Weighted clusters for the spin-1/2 Heisenberg model on the J₁–J₂ diamond lattice, J = (−1, 0.4)

Spins 1/2 sit on the infinite J₁–J₂ diamond lattice. Its 3D cell has two sites (A1, A2), and A2(1,0,0) is A2 shifted by (1,0,0) cells. Each cell's 16 bonds form two symmetry classes:
class 1, J₁ = −1: A1–A2, A1–A2(1,0,0), A1–A2(0,1,0), A1–A2(0,0,−1) (first neighbours, making a connected net)
class 2, J₂ = 0.4: A1–A1(1,0,0), A1–A1(0,1,0), A1–A1(0,0,1), A1–A1(1,−1,0), A1–A1(1,0,1), A1–A1(0,1,1), A2–A2(1,0,0), A2–A2(0,1,0), A2–A2(0,0,1), A2–A2(1,−1,0), A2–A2(1,0,1), A2–A2(0,1,1) (second neighbours, making separate nets)
H = Σ J Sᵢ·Sⱼ counts each bond once, with ħ = 1. Bound the ground-state energy per site, e.

Bounds are rounded outwards (lower ones down, upper ones up), and a tiny safety margin can shift even round values. Unless stated otherwise, gaps and percentages come from the printed numbers.

Let c₁, c₂ be the means of ⟨S·S⟩ over each class. Then e = −2c₁ + 2.4 c₂. Adding angular momenta shows −c₁ ≥ −1/4 on a bond and 3c₂ ≥ −3/4 on a triangle (A1, A1(1,0,0), A1(1,0,1)). Multiplying by 2 and 0.8 and summing gives e ≥ −1.1000.

Any state bounds e from above. These repeat a unit along the given cell vectors, perhaps with commuting or disjoint gates on top, so that interval arithmetic can evaluate them on the infinite lattice.
optimized unit | repeated by | e ≤
18 unentangled spins | (2,−1,0) (1,2,1) (1,0,2) | −0.2780
eight spins with 64 commuting gates exp(−iθSᶻSᶻ), one a bond, in local axes | (1,0,0) (1,−2,0) (0,1,2) | −0.3326
one 14-site cluster | (2,−1,0) (1,0,2) (0,2,1) | −0.3206
one 14-site cluster joined by two 4-site and two 3-site gates | (2,−1,0) (1,0,2) (0,2,1) | −0.3278

For Anderson's cluster bound, spread one cell's total couplings, −4 for c₁ and 4.8 for c₂, over the matching terms in a cluster, to make an operator W. Averaged over its symmetry copies, ⟨W⟩ = 2e in the ground state, so e ≥ λ/2 for its lowest eigenvalue λ. The weights can be tuned, and other terms added with weights that cancel over equivalent places, since neither changes that average. These are six of 50 clusters tried with tuned weights, each the best trade-off of bound and simplicity in its size range, except III, picked as a weaker contrast:
I, A1 with four of its 16 neighbours: A1, A2, A2(1,0,0), A2(0,1,0), A2(0,0,−1)
II, a tetrahedron with four of its 34 neighbours: A1, A2, A1(0,−1,0), A1(0,0,1), A1(−1,0,0), A1(1,−1,0), A1(1,0,1), A1(1,−1,1)
III, a class-2 tetrahedron with six of its 34 neighbours: A1, A1(1,0,0), A1(0,1,0), A1(0,0,−1), A2(1,0,0), A2(0,1,0), A2(0,0,−1), A2(1,1,0), A2(1,0,−1), A2(0,1,−1)
IV, a tetrahedron with seven of its 34 neighbours: A1, A2, A1(0,−1,0), A1(0,0,1), A1(−1,0,0), A1(1,−1,0), A1(1,0,1), A1(1,−1,1), A1(0,1,1), A1(0,−1,1), A1(0,−1,−1)
V, A1 with twelve of its 16 neighbours: A1, A2(1,0,0), A2(0,1,0), A2(0,0,−1), A1(1,0,0), A1(0,1,0), A1(0,0,−1), A1(1,−1,0), A1(−1,1,0), A1(1,0,1), A1(−1,0,−1), A1(0,1,1), A1(0,−1,−1)
VI, A1 with 13 of its 16 neighbours: A1, A2, A2(1,0,0), A2(0,1,0), A2(0,0,−1), A1(1,0,0), A1(0,1,0), A1(0,0,−1), A1(1,−1,0), A1(−1,1,0), A1(1,0,1), A1(−1,0,−1), A1(0,1,1), A1(0,−1,−1)

The table has certified lower bounds on e, with the number of free weights in brackets. The gap is from a row's best bound to the best trial state's energy, relative to that energy's magnitude, 0.3326.
cluster | sites | bonds by class | equal weights | tuned weights | added pair terms | added four-site terms | gap | seconds
I | 5 | 4+6 | −0.6001 | none free | none free | none free | 80% | <0.1
II | 8 | 4+15 | −0.6513 | −0.5513 (4) | none free | −0.5378 (12) | 62% | 0.2
III | 10 | 12+18 | −0.6534 | −0.6526 (1) | none free | −0.6189 (3) | 86% | 0.4
IV | 11 | 4+24 | −0.7400 | −0.5138 (6) | −0.5135 (10) | −0.5012 (73) | 51% | 6
V | 13 | 12+27 | −0.6120 | −0.4889 (8) | −0.4876 (10) | −0.4807 (125) | 45% | 45
VI | 14 | 13+30 | −0.5977 | −0.4878 (10) | −0.4843 (14) | not run | 46% | 5
On V, tuned weights close 44% of the gap from −0.6120, added pair terms 0.47% and added four-site terms 2.5%. The 8 sites of II beat the 10 of III by 0.0811.

Number the sites of VI from 1 to 14. Each row's terms share its weight evenly.
for | terms | equal weight | mean in a ground state of that W | tuned weight
c₁ | 1–2 | −4/13 | 0.134 | −0.121
c₁ | 1–3, 1–4, 1–5 | −12/13 | −0.016 | −1.475
c₁ | 3–6, 4–7, 5–8 | −12/13 | 0.105 | −0.772
c₁ | 3–9, 3–11, 4–10, 4–13, 5–12, 5–14 | −24/13 | 0.118 | −1.632
c₂ | 1–6, 1–7, 1–8 | 0.48 | −0.208 | 0.901
c₂ | 1–9, 1–10, 1–11, 1–12, 1–13, 1–14 | 0.96 | −0.036 | 1.629
c₂ | 2–3, 2–4, 2–5 | 0.48 | −0.191 | 0.294
c₂ | 3–4, 3–5, 4–5 | 0.48 | −0.207 | 0.338
c₂ | 6–7, 6–8, 7–8 | 0.48 | −0.217 | 0.186
c₂ | 6–9, 6–11, 7–10, 7–13, 8–12, 8–14 | 0.96 | −0.099 | 0.921
c₂ | 9–11, 10–13, 12–14 | 0.48 | −0.087 | 0.457
c₂ | 9–14, 10–12, 11–13 | 0.48 | −0.600 | 0.074
Equal weights let c₂ be −0.600 on 9–14 but −0.036 on the equivalent 1–9. Tuning gives these two terms the weights 0.025 and 0.27, and both means become −0.139 in a mixture of the tuned W's lowest states. For total Sᶻ = 0, 1, 2, 3, 4, W's lowest levels are −0.9756, −0.9756, −0.9585, −0.9371, −0.8472, and no other sector goes below the least of them. With these rounded weights, interval Cholesky factorization proves W ≥ −0.9756, so e ≥ −0.4878.

That optimum still tells apart operators that the lattice makes equivalent. Added terms equalize the sets (a), (b) and (c) in turn.
set | added terms | mean just before its turn | weight
(a) | S·S on 6–10, 6–12, 7–9, 7–14, 8–11, 8–13 | 0.017 | −0.075
(a) | S·S on 9–12, 9–13, 10–11, 10–14, 11–14, 12–13 | 0.087 | 0.075
(b) | S·S on 2–9, 2–10, 2–11, 2–12, 2–13, 2–14 | −0.091 | 0.119
(b) | S·S on 3–7, 3–8, 4–6, 4–8, 5–6, 5–7 | −0.108 | 0
(b) | S·S on 3–13, 3–14, 4–11, 4–12, 5–9, 5–10 | −0.164 | −0.119
(c) | S·S on 2–6, 2–7, 2–8 | −0.025 | 0.064
(c) | S·S on 3–10, 3–12, 4–9, 4–14, 5–11, 5–13 | −0.081 | −0.064
The twelve earlier weights are now −0.083, −1.585, −0.754, −1.578, 0.869, 1.585, 0.283, 0.314, 0.241, 0.941, 0.459, 0.108. With this rounding, W ≥ −0.9688, so e ≥ −0.4844, a gain of 0.0034. With unrounded weights, the three steps bring 16.7%, 51.6% and 31.7% of the gain. The table's −0.4843 comes from a separate certificate, with the weights tuned to seven decimals.

The best lower bound is the table's entry for V with added four-site terms, whose certificate isn't printed. So −0.4807 ≤ e ≤ −0.3326, which is 0.0546 to 0.2027 below the unentangled state's −0.2780.
uncertified mean | optimum of cluster V | best trial state | difference × coefficient in e
c₁ | 0.0792 | 0.0932 | −0.0280
c₂ | −0.1343 | −0.0609 | 0.1762
The last column adds up to 0.1482, which differs from cluster V's gap of 0.1481 owing to rounding.

Retuning cluster V, without added terms, at other values of J₂ gives these bounds, beside its uncertified means:
J₂ | e ≥ | c₁ | c₂
−0.2 | −0.8001 | 0.25 | 0.25
0 | −0.5001 | 0.25 | 0.25
0.2 | −0.3420 | 0.12 | −0.09
0.6 | −0.6604 | 0.07 | −0.15
0.8 | −0.8398 | 0.06 | −0.15
1.2 | −1.2072 | 0.05 | −0.15
Used as a trial state at another J₂, the original ground state has energy e + (6c₂)(J₂ − 0.4), which can't be below that row's bound. Since e ≤ −0.3326, J₂ = 1.2 gives c₂ ≥ (−1.2072 + 0.3326)/4.8 ≥ −0.183 and J₂ = 0.2 gives c₂ ≤ (−0.3420 + 0.3326)/(−1.2) ≤ 0.008.